Handy–Bessis bounds for the potential x⁶ + x³ on x > 0

A particle is held in x > 0 by a hard wall, where ψ = 0. It has H = ½p² + V, with V = x⁶ + x³ and ħ = m = 1. Bound the lowest level, E₀.

Bounds, including derived ones, are rounded outwards (lower ones down, upper ones up). Widths come from the printed numbers.

The lowest state has no node, so μₜ = ∫xᵗψ dx are the moments of a positive measure. For a test function h, (H − E)h = R with
  R = −0.5h″ + (x⁶ + x³ − E)h.
At E = E₀, ∫Rψ dx = −σh(0), where σ = 0.5|ψ′| at x = 0. Taking h = xᵗ gives
  μₜ₊₆ + μₜ₊₃ − Eμₜ − 0.5t(t − 1)μₜ₋₂ + σδₜ₀ = 0
With μ₀ = 1, in terms of E, μ₁, μ₂, μ₃, μ₄, μ₅ and μ₆,
  σ = E − μ₃ − μ₆
  μ₇ = Eμ₁ − μ₄
  μ₈ = 1 + Eμ₂ − μ₅
  μ₉ = 3μ₁ + Eμ₃ − μ₆

Their Hankel matrix must be positive, also when weighted by x. For instance,
  μ₅μ₇ − μ₆² = Eμ₁μ₅ − μ₄μ₅ − μ₆² ≥ 0
  μ₆μ₈ − μ₇² = μ₆ − E²μ₁² + 2Eμ₁μ₄ + Eμ₂μ₆ − μ₄² − μ₅μ₆ ≥ 0
Where that fails, some h has R > 0 and is not negative at a wall, which the integral above forbids at E₀. At E = 2.5,
  h = x⁴ − 2x³ − x² + 2.8x + 0.05
  h″ = 12x² − 12x − 2
  R = x¹⁰ − 2x⁹ − x⁸ + 3.8x⁷ − 1.95x⁶ − x⁵ + 0.3x⁴ + 5.05x³ − 3.5x² − x + 0.875
R is positive for x > 0, with minimum 0.048 at x ≈ 0.629. As h > 0 too, the local energy E + R/h exceeds E, and E₀ > 2.5 (Barta).
At E = 3.2,
  h = x⁶ − 3.2x⁵ + 0.5x⁴ + 5.4x³ − 0.75x² − 4.17x + 0.002
  h″ = 30x⁴ − 64x³ + 6x² + 32.4x − 1.5
  R = x¹² − 3.2x¹¹ + 0.5x¹⁰ + 6.4x⁹ − 3.95x⁸ − 3.67x⁷ + 2.202x⁶ + 9.49x⁵ − 20.77x⁴ + 14.722x³ − 0.6x² − 2.856x + 0.7436
R is positive for x > 0, with minimum 0.0038 at x ≈ 0.466. Here h(0) = 0.002, and h changes sign at x ≈ 4.80×10⁻⁴ and 1.58. Kept only where h < 0, so that hR < 0, the test function is a trial state of energy below E, so E₀ < 3.2.
The table has the best bounds found as more moments are used, each with an exactly checked h. Diagonalization guides the search for E. The interval's width is relative to the first excitation energy, E₁ − E₀ ≈ 6.81.

moments up to | matrix size | E₀ | width | seconds
x⁶ | 4 | ≥ −0.1 | — | 0.02
x⁸ | 5 | ≥ −0.1 | — | 0.03
x¹⁰ | 6 | ≥ 2.70 | — | 0.03
x¹² | 7 | [2.74, 3.18] | 0.065 | 0.04
x¹⁴ | 8 | [3.075, 3.17] | 0.014 | 0.05
x¹⁶ | 9 | [3.076, 3.0945] | 0.0027 | 0.06
x²⁰ | 11 | [3.08959, 3.09032] | 1.1×10⁻⁴ | 0.09
x²⁴ | 13 | [3.089967, 3.090002] | 5.1×10⁻⁶ | 0.1
x²⁸ | 15 | [3.08997897, 3.0899805] | 2.2×10⁻⁷ | 0.2

With moments up to x¹²: without the matrix weighted by x, only E₀ ≥ 0.4 is found. Any positive factor may multiply both the measure and the test function, which changes the recursion. With moments up to x¹², and factors scaled to the diagonalized state's size:

factor | E₀ | width
exp(−x) | [2.91, 3.34] | 0.063
exp(−2x) | [2.99, 3.7] | 0.10
exp(−6x) | [2.70, 4.0] | 0.19
exp(−0.6x²) | [3.02, 3.25] | 0.034
exp(−1.4x²) | [2.99, 3.15] | 0.023
exp(−4x²) | [−4.3, 4.4] | 1.3

With the factor exp(−1.4x²),
  R = −0.5h″ + 2.8xh′ + (x⁶ + x³ − 3.92x² + 1.4 − E)h
  μₜ₊₆ + μₜ₊₃ − 3.92μₜ₊₂ + [1.4(2t + 1) − E]μₜ − 0.5t(t − 1)μₜ₋₂ + σδₜ₀ = 0
At E = 2.95,
  h = x⁶ − 4x⁵ + 3x⁴ + 1.4x³ − 0.3x² + 5.2x + 0.005
  h′ = 6x⁵ − 20x⁴ + 12x³ + 4.2x² − 0.6x + 5.2
  h″ = 30x⁴ − 80x³ + 36x² + 8.4x − 0.6
  R = x¹² − 4x¹¹ + 3x¹⁰ + 2.4x⁹ − 8.22x⁸ + 23.88x⁷ + 4.895x⁶ − 55.588x⁵ + 20.326x⁴ + 29.211x³ − 19.2346x² + 2.3x + 0.29225
R is positive for x > 0, with minimum 0.0096 at x ≈ 0.407. Also h > 0, so E₀ > 2.95.
At E = 3.16,
  h = x⁶ + 30x⁵ − 30x⁴ − 6x³ − 5x² − 65x + 0.05
  h′ = 6x⁵ + 150x⁴ − 120x³ − 18x² − 10x − 65
  h″ = 30x⁴ + 600x³ − 360x² − 36x − 10
  R = x¹² + 30x¹¹ − 30x¹⁰ − 5x⁹ + 21.08x⁸ − 212.6x⁷ + 126.69x⁶ + 385.72x⁵ − 343.6x⁴ − 84.99x³ + 160.604x² − 49.6x + 4.912
R is positive for x > 0, with minimum 0.17 at x ≈ 0.659. Here h(0) = 0.05, and h changes sign at x ≈ 7.69×10⁻⁴ and 1.61, so E₀ < 3.16.

moments up to | E₀ with this factor | width | seconds
x⁶ | ≥ −0.6 | — | 0.03
x⁸ | ≥ 1.3 | — | 0.08
x¹⁰ | [2.64, 3.36] | 0.11 | 0.04
x¹² | [2.99, 3.15] | 0.023 | 0.04
x¹⁴ | [3.084, 3.117] | 0.0048 | 0.06
x¹⁶ | [3.0850, 3.0911] | 9.0×10⁻⁴ | 0.07
x²⁰ | [3.08991, 3.09012] | 3.1×10⁻⁵ | 0.1
x²⁴ | [3.0899780, 3.089986] | 1.2×10⁻⁶ | 0.2
x²⁸ | [3.08997914, 3.08997938] | 3.5×10⁻⁸ | 0.3

Let E* be the lowest level for V = x⁶ + 0.5x³. With test functions exp(−1.4x²) h,
  R = −0.5h″ + 2.8xh′ + (x⁶ + 0.5x³ − 3.92x² + 1.4 − E)h
  μₜ₊₆ + 0.5μₜ₊₃ − 3.92μₜ₊₂ + [1.4(2t + 1) − E]μₜ − 0.5t(t − 1)μₜ₋₂ + σδₜ₀ = 0
  σ = −1.4 + E + 3.92μ₂ − 0.5μ₃ − μ₆
  μ₇ = −4.2μ₁ + Eμ₁ + 3.92μ₃ − 0.5μ₄
  μ₈ = 1 − 7μ₂ + Eμ₂ + 3.92μ₄ − 0.5μ₅
At E = 2.66,
  h = x⁶ − 4x⁵ + 3x⁴ + 2x³ − x² + 4.3x + 0.01
  h′ = 6x⁵ − 20x⁴ + 12x³ + 6x² − 2x + 4.3
  h″ = 30x⁴ − 80x³ + 36x² + 12x − 2
  R = x¹² − 4x¹¹ + 3x¹⁰ + 2.5x⁹ − 6.92x⁸ + 21.48x⁷ + 4.79x⁶ − 59.3x⁵ + 20.89x⁴ + 37.429x³ − 22.3792x² + 0.622x + 0.9874
R is positive for x > 0, with minimum 0.017 at x ≈ 0.435. Also h > 0, so E* > 2.66.
At E = 3.3,
  h = x⁴ − 1.3x³ − 0.2x² − 1.2x + 0.004
  h′ = 4x³ − 3.9x² − 0.4x − 1.2
  h″ = 12x² − 7.8x − 0.4
  R = x¹⁰ − 1.3x⁹ − 0.2x⁸ − 0.7x⁷ − 4.566x⁶ + 4.996x⁵ + 9.484x⁴ − 3.744x³ − 6.75568x² + 2.82x + 0.1924
R is positive for x > 0, with minimum 0.013 at x ≈ 0.627. Here h(0) = 0.004, and h changes sign at x ≈ 0.00333 and 1.79, so E* < 3.3.
Moments up to x²⁸ put E* in [2.84536422, 2.84536460], and E* − E₀ in [−0.24461516, −0.24461454].